Four estimates tested against bounds for the Bose–Hubbard model on an octahedron

The bonds ⟨ij⟩ are 1–2, 1–3, 1–4, 1–5, 2–3, 2–4, 2–6, 3–5, 3–6, 4–5, 4–6, 5–6. N bosons have H = −Σ t(bᵢ†bⱼ + bⱼ†bᵢ) + Σ U nᵢ(nᵢ − 1)/2. On which side of the lowest eigenvalue E₀ do the usual estimates from three moments of a state φ fall?
  (a) N = 4; t = 1; U = 1; φ is spread over all configurations
  (b) N = 4; t = 1; U = −2; φ is built from a configuration of lowest energy

Bounds are rounded outwards (lower ones down, upper ones up), while estimates and Ritz values are rounded to the nearest. Percentages come from the rounded numbers as printed.

(a) Use the symmetric wavefunction ψ of the N positions, labelled by the sites' occupations. A hop from a site with n bosons then carries a factor n. No off-diagonal element is positive, so by Perron–Frobenius some ground state is nonnegative and has every symmetry. Up to the site permutations (1 2 3 6 5 4), (1 6) and (1 2 6 5), the amplitudes (with their weights) are ψ₁ on 400000 (6), ψ₂ on 310000 (96), ψ₃ on 300001 (24), ψ₄ on 220000 (72), ψ₅ on 211000 (288), ψ₆ on 210010 (144), ψ₇ on 210001 (288), ψ₈ on 200002 (18), ψ₉ on 111100 (288), ψ₁₀ on 110011 (72). The weight w counts the configurations that share an amplitude, times N!/Π nᵢ!. H is symmetric for the squared norm Σ wψ², and ⟨H⟩ = Σ wψ(Hψ)/Σ wψ². On the amplitudes, H acts as
  (Hψ)₁ = 6ψ₁ − 16ψ₂
  (Hψ)₂ = −ψ₁ + ψ₂ − ψ₃ − 3ψ₄ − 6ψ₅ − 3ψ₆
  (Hψ)₃ = −4ψ₂ + 3ψ₃ − 12ψ₇
  (Hψ)₄ = −4ψ₂ + 2ψ₄ − 8ψ₅ − 4ψ₇
  (Hψ)₅ = −2ψ₂ − 2ψ₄ − 3ψ₅ − 2ψ₆ − 2ψ₇ − 4ψ₉
  (Hψ)₆ = −2ψ₂ − 4ψ₅ + ψ₆ − 6ψ₇ − 4ψ₉
  (Hψ)₇ = −ψ₃ − ψ₄ − 2ψ₅ − 3ψ₆ − ψ₇ − ψ₈ − 4ψ₉ − 2ψ₁₀
  (Hψ)₈ = −16ψ₇ + 2ψ₈
  (Hψ)₉ = −4ψ₅ − 2ψ₆ − 4ψ₇ − 4ψ₉ − 2ψ₁₀
  (Hψ)₁₀ = −8ψ₇ − 8ψ₉

φ = (1, 1, 1, 1, 1, 1, 1, 1, 1, 1) has Hφ = (−10, −13, −13, −14, −15, −15, −15, −14, −16, −16) and H²φ = (148, 187, 193, 204, 223, 225, 227, 212, 246, 248). Its means of H, H² and H³ are −19440/1296, 292680/1296, −4410792/1296, so its energy is η = −15, with variance σ² = 5/6 and third central moment κ = 82/9. In the span of φ and Hφ, the Ritz values are η + y ± √(y² + σ²) with y = κ/(2σ²), here −143/15 ± √(6724/225 + 5/6) ≈ −15.076, −3.991, and φ's squared overlap with the lower state is p = [1 + y/√(y² + σ²)]/2 ≈ 0.993.

For any positive ψ, the lowest level is a weighted average of the entry-by-entry ratios Hψ/ψ, as the overlap of ψ with that nonnegative ground state shows. So the least ratio is a lower bound (Barta), while ⟨H⟩ is an upper bound. ψ = (31, 40, 42, 44, 48, 49, 50, 47, 54, 55) gives Hψ = (−454, −600, −634, −656, −726, −739, −752, −706, −816, −832), with ratios of about −14.65, −15, −15.10, −14.91, −15.125, −15.08, −15.04, −15.02, −15.11, −15.13. The least gives E₀ ≥ −832/55 ≥ −15.1273, and ⟨H⟩ = (−84444 − 2304000 − 639072 − 2078208 − 10036224 − 5214384 − 10828800 − 597276 − 12690432 − 3294720)/(5766 + 153600 + 42336 + 139392 + 663552 + 345744 + 720000 + 39762 + 839808 + 217800) ≤ −15.0792.

Hence −15.1273 ≤ E₀ ≤ −15.0792, a gap of 0.32% of the trial energy's depth below the best unsymmetrized configuration (at 0). Numerically (uncertified) E₀ ≈ −15.0795, so the lower bound has over 99% of the slack.

Set against that enclosure, the estimates from φ (with the Ritz values and p unrounded) are
  Weinstein, η − σ: −15.913, below E₀
  Temple, η − σ²/(β − η) with the upper Ritz value for β: −15.076, above E₀
  Davidson, which multiplies the lower Ritz value's gain on η by 2 − p: −15.076, above E₀
  connected moments, η − σ⁴/κ: −15.076, above E₀
Temple's formula has returned the lower Ritz value, an upper bound: it needs a β that is at most the second level.

(b) Now
  (Hψ)₁ = −12ψ₁ − 16ψ₂
  (Hψ)₂ = −ψ₁ − 8ψ₂ − ψ₃ − 3ψ₄ − 6ψ₅ − 3ψ₆
  (Hψ)₃ = −4ψ₂ − 6ψ₃ − 12ψ₇
  (Hψ)₄ = −4ψ₂ − 4ψ₄ − 8ψ₅ − 4ψ₇
  (Hψ)₅ = −2ψ₂ − 2ψ₄ − 6ψ₅ − 2ψ₆ − 2ψ₇ − 4ψ₉
  (Hψ)₆ = −2ψ₂ − 4ψ₅ − 2ψ₆ − 6ψ₇ − 4ψ₉
  (Hψ)₇ = −ψ₃ − ψ₄ − 2ψ₅ − 3ψ₆ − 4ψ₇ − ψ₈ − 4ψ₉ − 2ψ₁₀
  (Hψ)₈ = −16ψ₇ − 4ψ₈
  (Hψ)₉ = −4ψ₅ − 2ψ₆ − 4ψ₇ − 4ψ₉ − 2ψ₁₀
  (Hψ)₁₀ = −8ψ₇ − 8ψ₉

φ = (1, 0, 0, 0, 0, 0, 0, 0, 0, 0) has Hφ = (−12, −1, 0, 0, 0, 0, 0, 0, 0, 0) and H²φ = (160, 20, 4, 4, 2, 2, 0, 0, 0, 0). Its means of H, H² and H³ are −72/6, 960/6, −13440/6, so η = −12, with σ² = 16 and κ = 64. The Ritz values are −10 ± √(4 + 16) ≈ −14.472, −5.528, and p ≈ 0.724.

ψ = (59, 25, 20, 19, 15, 14, 13, 15, 11, 11) gives Hψ = (−1108, −468, −376, −348, −276, −260, −244, −268, −206, −192), with ratios of about −18.78, −18.72, −18.8, −18.32, −18.4, −18.57, −18.77, −17.87, −18.73, −17.45. The least gives E₀ ≥ −94/5 = −18.8, and ⟨H⟩ = (−392232 − 1123200 − 180480 − 476064 − 1192320 − 524160 − 913536 − 72360 − 652608 − 152064)/(20886 + 60000 + 9600 + 25992 + 64800 + 28224 + 48672 + 4050 + 34848 + 8712) ≤ −18.5720.

Hence −18.8 ≤ E₀ ≤ −18.5720, a gap of 3.5% of the trial energy's depth below the best unsymmetrized configuration (at −12). Numerically E₀ ≈ −18.5766, so the lower bound has 98% of the slack.

Set against that enclosure, the estimates from φ (with the Ritz values and p unrounded) are
  Weinstein: −16.000, above E₀
  Temple: −14.472, above E₀
  Davidson: −15.155, above E₀
  connected moments: −16.000, above E₀
Weinstein's interval η ± σ always holds some level, but here not the lowest.